The spinless Salpeter equation for two quarks of mass 1.6 GeV in a Cornell potential with a softened coupling

In the continuum in three dimensions (ħ = c = 1, r in GeV⁻¹), H = 2√(p² + 2.56) + V(r), with V = −0.6(1 − e^(−4r))/r + 0.16r. Bound the lowest level E for ℓ = 0, 1 and 3. Gaps are relative to the kinetic energy, without the rest mass.

Bounds are rounded outwards (lower ones down, upper ones up). Gaps and other percentages come from the printed numbers.

Two local substitutes for the root give lower bounds. One is Herbst's inequality, which in the sector ℓ is |p| ≥ C/r with C = 2Γ(ℓ/2 + 1)²/Γ(ℓ/2 + ½)². It's applied after √(p² + 2.56) ≥ s|p| + 1.6√(1 − s²) for any s in [0, 1]. The other uses that the square root is operator monotone: for any φ(r), 2.56 + p² ≥ M = 2.56 + φ′ + (2ℓ + 2)φ/r − φ², so H ≥ V + 2√M if M ≥ 0. From above, the root lies below each tangent (2.56 + p² + μ²)/(2μ), which gives a Schrödinger operator, and Ritz's method can take it exactly in momentum space. All bounds are proved in interval arithmetic. Brackets show the gap to the best bound on the other side.

For ℓ = 0, where the kinetic energy is about 0.370 (uncertified):
- With C = 2/π and s = 0.46, V + 0.92C/r ≥ 0.1404, with its minimum at r ≈ 0.78, and the mass adds about 2.8413, so E ≥ 2.981 (113%).
- φ = 0.97r/(0.5 + r) gives M = 2.56 + 2.91/(0.5 + r) − 0.97r/(0.5 + r)² − 0.9409r²/(0.5 + r)² and E ≥ 3.371 (7.2%), tightest at r ≈ 0.11 and 1.8.
- φ = 1.06r/(0.5 + r) − 0.15r e^(−r) gives M = 2.56 + 3.18/(0.5 + r) − 1.06r/(0.5 + r)² − 1.1236r²/(0.5 + r)² − 0.45e^(−r) + 0.15r e^(−r) + 0.318r²e^(−r)/(0.5 + r) − 0.0225r²e^(−2r) and E ≥ 3.378 (5.3%), tightest at r ≈ 0.17 and 2.2.
- The best φ solves a Klein–Gordon problem: a validated node count shows 2.56 + p² ≥ max(3.3951 − V, 0)²/4, so E ≥ 3.3951 (0.68%).
- The nonrelativistic tangent μ = 1.6 adds 3.2 to the level of p²/1.6 + V, at most 0.23271, so E ≤ 3.4328 (10%).
- The tangent μ = 1.78 adds about 3.21820 to the level of p²/1.78 + V, at most 0.19691, so E ≤ 3.4152 (5.4%).
- The radial function e^(−0.84r) has ⟨V⟩ = −30734/176435 ≈ −0.17419 and ⟨p²⟩ = 0.7056, so Jensen's inequality would put its kinetic term below 3.61420. Its momentum density, ∝ p²/(p² + 0.7056)⁴, gives about 3.57972, so E ≤ 3.4056 (2.8%).
- Polynomials of 4, 6 and 8 terms times e^(−1.5r) give E ≤ 3.397676, 3.397618 and 3.397617 (1.5 s).
So 3.3951 ≤ E ≤ 3.397617, a gap of 0.68%. The last Ritz step gained under 0.1% of that.

For ℓ = 1, where the kinetic energy is about 0.381 (uncertified):
- With C = π/2 and s = 0.43, V + 0.86C/r ≥ 0.6932, with its minimum at r ≈ 2.2, and the mass adds about 2.8891, so E ≥ 3.582 (60%).
- φ = 0.9r/(0.5 + r) gives M = 2.56 + 4.5/(0.5 + r) − 0.9r/(0.5 + r)² − 0.81r²/(0.5 + r)² and E ≥ 3.760 (13%), tightest at r ≈ 2.8.
- φ = 1.45r/(0.5 + r) − 1.92r/(4 + r²) gives M = 2.56 + 7.25/(0.5 + r) − 9.6/(4 + r²) − 1.45r/(0.5 + r)² − 2.1025r²/(0.5 + r)² + 5.568r²/((0.5 + r)(4 + r²)) + 0.1536r²/(4 + r²)² and E ≥ 3.8002 (2.3%), tightest at r ≈ 1.9 and 3.9.
- The best φ gives E ≥ 3.80826 (0.19%).
- The nonrelativistic tangent μ = 1.6 adds 3.2 to the level of p²/1.6 + V, at most 0.638674, so E ≤ 3.83868 (8.0%).
- The tangent μ = 1.79 adds about 3.220168 to the level of p²/1.79 + V, at most 0.598566, so E ≤ 3.81874 (2.8%).
- The radial function r e^(−0.84r) has ⟨V⟩ ≈ 0.226119 and ⟨p²⟩ = 0.7056, so Jensen's inequality would put its kinetic term below 3.614195. Its momentum density, ∝ p⁴/(p² + 0.7056)⁶, gives about 3.594694, so E ≤ 3.82082 (3.3%).
- Polynomials of 4, 6 and 8 terms times r e^(−1.5r) give E ≤ 3.8090287, 3.8089681 and 3.8089679 (1.6 s).
So 3.80826 ≤ E ≤ 3.8089679, a gap of 0.19%. The last Ritz step gained under 0.1% of that.

For ℓ = 3, where the kinetic energy is about 0.485 (uncertified):
- With C = 9π/8 and s = 0.48, V + 0.96C/r ≥ 1.3369, with its minimum at r ≈ 4.2, and the mass adds about 2.8073, so E ≥ 4.144 (34%).
- φ = 1.1r/(1 + r) gives M = 2.56 + 9.9/(1 + r) − 1.1r/(1 + r)² − 1.21r²/(1 + r)² and E ≥ 4.265 (8.8%), tightest at r ≈ 4.7.
- φ = 2.86738r/(1 + r) − 1.5r/√(1 + r²) gives M = 2.56 − 13.5/√(1 + r²) + 25.80642/(1 + r) − 2.25r²/(1 + r²) + 8.60214r²/((1 + r)√(1 + r²)) − 2.86738r/(1 + r)² − 8.2218680644r²/(1 + r)² + 1.5r²/(1 + r²)^(3/2) and E ≥ 4.287 (4.3%), tightest at r ≈ 5.0.
- The best φ gives E ≥ 4.30730 (0.071%).
- The nonrelativistic tangent μ = 1.6 adds 3.2 to the level of p²/1.6 + V, at most 1.148146, so E ≤ 4.34815 (8.4%).
- The tangent μ = 1.84 adds about 3.231304 to the level of p²/1.84 + V, at most 1.083931, so E ≤ 4.31524 (1.6%).
- The radial function r³ e^(−0.94r) has ⟨V⟩ ≈ 0.624973 and ⟨p²⟩ = 0.8836, so Jensen's inequality would put its kinetic term below 3.711388. Its momentum density, ∝ p⁸/(p² + 0.8836)¹⁰, gives about 3.696838, so E ≤ 4.32182 (3.0%).
- Polynomials of 4, 6 and 8 terms times r³ e^(−1.5r) give E ≤ 4.3078791, 4.3076467 and 4.3076442 (1.8 s).
So 4.30730 ≤ E ≤ 4.3076442, a gap of 0.071%. The last Ritz step gained 0.73% of that.

The step from ℓ = 0 to ℓ = 1 is therefore between 0.4106 and 0.4139 GeV.